Mean inverse distances in the exact ground state of masses 5, 1 and ∞ and charges −1, −1 and 20

In the 3D continuum (ħ = 1), three particles with masses 5, 1 and ∞ and charges −1, −1 and 20 have
H = p₁²/10 + p₂²/2 + 1/r₁₂ − 20/r₁₃ − 20/r₂₃.
E is the bottom of the spectrum, with particle 3 fixed. Bound ⟨1/r₁₂⟩ and ⟨1/r₂₃⟩ in the ground state.

Final and intermediate bounds are rounded outwards (lower ones down, upper ones up), with their coefficients rounded in the safe direction. Percentages come from the printed numbers.

1. A trial state. Any state's mean energy bounds E from above. Put r₁₂ = x + y, r₁₃ = x + z, r₂₃ = y + z, with volume r₁₂r₁₃r₂₃ dx dy dz. For the weight exp(−αx − βy − γz), let Π = αβγ. In units of 1/Π³, the overlap (the integral of 1) is 2(α + β + γ)(αβ + αγ + βγ) − 4Π, and the integral of 1/r₁₂ is 2α²β² + (α + β + γ)Π. By parts, ψ = e^(−F) has ⟨p²⟩ = ⟨∇²F⟩/2. Take ψ = exp(−8r₁₃ − 3r₂₃/2).
ψ² has (α, β, γ) = (16, 3, 19), Π = 912 and overlap 2·38·409 − 4·912 = 27436. 1/r₁₂ gives 2·48² + 34656 = 39264, 1/r₁₃ gives 2·304² + 34656 = 219488 and 1/r₂₃ gives 2·57² + 34656 = 41154.
Then p₁² gives 8·219488 = 1755904 and p₂² gives (3/2)·41154 = 61731. The kinetic energy is 0.1·1755904 + (1/2)·61731 = 206455.9 and the net attraction is −39264 + 20·219488 + 20·41154 = 5173576.
Multiplying the exponents by λ gives ⟨H⟩ ≤ 7.525λ² − 188.5688λ. At λ ≈ 12.53, E ≤ −188.5688²/(4·7.525) ≤ −1181.33. That's below the threshold −1000, so a ground state exists.

2. Bazley's bound. Without 1/r₁₂ the ground state is exp(−100r₁₃ − 20r₂₃), at −1000 − 200 = −1200, and the next level is 150 higher. The bare ground state has ⟨r₁₂⟩ = 3/200 + 3/40 − (3·100² + 7·100·20 + 3·20²)/(2·120³) ≤ 0.07693, so by Cauchy–Schwarz 1/r₁₂ is at least 1/0.07693 times its projector. That lifts this one state and leaves the next level where it is.
E ≥ −1200 + min(1/0.07693, 150) ≥ −1187.01.

3. Varying the repulsion. The ground state is a trial state for H + s/r₁₂, so a lower bound L on that gives s⟨1/r₁₂⟩ ≥ L + 1181.33.
s = −1: L = −1200, so ⟨1/r₁₂⟩ ≤ 18.7.
s = −0.5: L = −1200 + min((1/2)/0.07693, 150) ≥ −1193.51, so ⟨1/r₁₂⟩ ≤ 24.4.
s = 5: L = −1200 + min(6/0.07693, 150) ≥ −1122.01, so ⟨1/r₁₂⟩ ≥ 11.8.
s = 10: L = −1200 + min(11/0.07693, 150) ≥ −1057.02, so ⟨1/r₁₂⟩ ≥ 12.4.
s = 15: L = −1200 + min(16/0.07693, 150) = −1050, so ⟨1/r₁₂⟩ ≥ 8.75.

4. Varying particle 2's attraction. The same works for H + s/r₂₃. For 1s exponents a and b, ⟨r₁₂⟩ = 3/(2a) + 3/(2b) − (3a² + 7ab + 3b²)/(2(a + b)³).
s = −7: the exponent becomes 27 and ⟨r₁₂⟩ ≤ 0.05809; L = −1000 − 27²/2 + min(1/0.05809, 273.375) ≥ −1347.29, so ⟨1/r₂₃⟩ ≤ 23.8.
s = −3: the exponent becomes 23 and ⟨r₁₂⟩ ≤ 0.06741; L = −1000 − 23²/2 + min(1/0.06741, 198.375) ≥ −1249.67, so ⟨1/r₂₃⟩ ≤ 22.8.
s = 3: the exponent becomes 17 and ⟨r₁₂⟩ ≤ 0.08989; L = −1000 − 17²/2 + min(1/0.08989, 108.375) ≥ −1133.38, so ⟨1/r₂₃⟩ ≥ 15.9.
s = 7: the exponent becomes 13 and ⟨r₁₂⟩ ≤ 0.1167; L = −1000 − 13²/2 + min(1/0.1167, 63.375) ≥ −1075.94, so ⟨1/r₂₃⟩ ≥ 15.0.

5. The virial theorem. The kinetic energy is T = −E ≥ 1181.33, and dilating the bare bound −1200 limits the attraction to 2√(1200T). The repulsion is the attraction less 2T, and that limit falls for T > 300, so ⟨1/r₁₂⟩ ≤ 2(√(1200·1181.33) − 1181.33) ≤ 18.6.

Result: 12.4 ≤ ⟨1/r₁₂⟩ ≤ 18.6 and 15.9 ≤ ⟨1/r₂₃⟩ ≤ 22.8. The trial state has 17.9 and 18.8, and the widths are 34.6% and 36.7% of those, against 0.48% for the energy. A large basis gives 18.2 and 19.1 (uncertified).

Second case. Three particles with masses 5, 1 and ∞ and charges −1/2, −1 and 20 have
H = p₁²/10 + p₂²/2 + 1/(2r₁₂) − 10/r₁₃ − 20/r₂₃.

1. A trial state. Take ψ = exp(−5r₁₃/2 − r₂₃).
ψ² has (α, β, γ) = (5, 2, 7), Π = 70 and overlap 2·14·59 − 4·70 = 1372. 1/r₁₂ gives 2·10² + 980 = 1180, 1/r₁₃ gives 2·35² + 980 = 3430 and 1/r₂₃ gives 2·14² + 980 = 1372.
Then p₁² gives (5/2)·3430 = 8575 and p₂² gives 1372. The kinetic energy is 0.1·8575 + (1/2)·1372 = 3087/2 and the net attraction is −(1/2)·1180 + 10·3430 + 20·1372 = 61150.
Multiplying the exponents by λ gives ⟨H⟩ ≤ 1.125λ² − 44.56997λ. At λ ≈ 19.81, E ≤ −44.56997²/(4·1.125) ≤ −441.440. That's below the threshold −250, so a ground state exists.

2. Bazley's bound. Without 1/(2r₁₂) the ground state is exp(−50r₁₃ − 20r₂₃), at −250 − 200 = −450, and the next level is 150 higher. The bare ground state has ⟨r₁₂⟩ = 3/100 + 3/40 − (3·50² + 7·50·20 + 3·20²)/(2·70³) ≤ 0.08212, so by Cauchy–Schwarz 1/(2r₁₂) is at least (1/2)/0.08212 times its projector.
E ≥ −450 + min((1/2)/0.08212, 150) ≥ −443.912.

3. Varying the repulsion. The ground state is a trial state for H + s/r₁₂, so a lower bound L on that gives s⟨1/r₁₂⟩ ≥ L + 441.440.
s = −0.5: L = −450, so ⟨1/r₁₂⟩ ≤ 17.2.
s = −0.25: L = −450 + min((1/4)/0.08212, 150) ≥ −446.956, so ⟨1/r₁₂⟩ ≤ 22.1.
s = 5.7: L = −450 + min(6.2/0.08212, 150) ≥ −374.501, so ⟨1/r₁₂⟩ ≥ 11.7.
s = 11.5: L = −450 + min(12/0.08212, 150) ≥ −303.873, so ⟨1/r₁₂⟩ ≥ 11.9.
s = 17.5: L = −450 + min(18/0.08212, 150) = −300, so ⟨1/r₁₂⟩ ≥ 8.08.

4. Varying particle 2's attraction. The same works for H + s/r₂₃.
s = −4: the exponent becomes 24 and ⟨r₁₂⟩ ≤ 0.07075; L = −250 − 24²/2 + min((1/2)/0.07075, 187.5) ≥ −530.933, so ⟨1/r₂₃⟩ ≤ 22.4.
s = −2: the exponent becomes 22 and ⟨r₁₂⟩ ≤ 0.07588; L = −250 − 22²/2 + min((1/2)/0.07588, 181.5) ≥ −485.411, so ⟨1/r₂₃⟩ ≤ 22.0.
s = 2: the exponent becomes 18 and ⟨r₁₂⟩ ≤ 0.08985; L = −250 − 18²/2 + min((1/2)/0.08985, 121.5) ≥ −406.436, so ⟨1/r₂₃⟩ ≥ 17.5.
s = 4: the exponent becomes 16 and ⟨r₁₂⟩ ≤ 0.09964; L = −250 − 16²/2 + min((1/2)/0.09964, 96) ≥ −372.982, so ⟨1/r₂₃⟩ ≥ 17.1.

5. The virial theorem. The kinetic energy is T = −E ≥ 441.440, and dilating the bare bound −450 limits the attraction to 2√(450T). The repulsion is the attraction less 2T, and that limit falls for T > 225/2, so ⟨1/r₁₂⟩ ≤ 2(√(450·441.440) − 441.440)/(1/2) ≤ 17.1.

Result: 11.9 ≤ ⟨1/r₁₂⟩ ≤ 17.1 and 17.5 ≤ ⟨1/r₂₃⟩ ≤ 22.0. The trial state has 17.0 and 19.8, and the widths are 30.6% and 22.7% of those, against 0.56% for the energy. A large basis gives 16.9 and 19.7 (uncertified).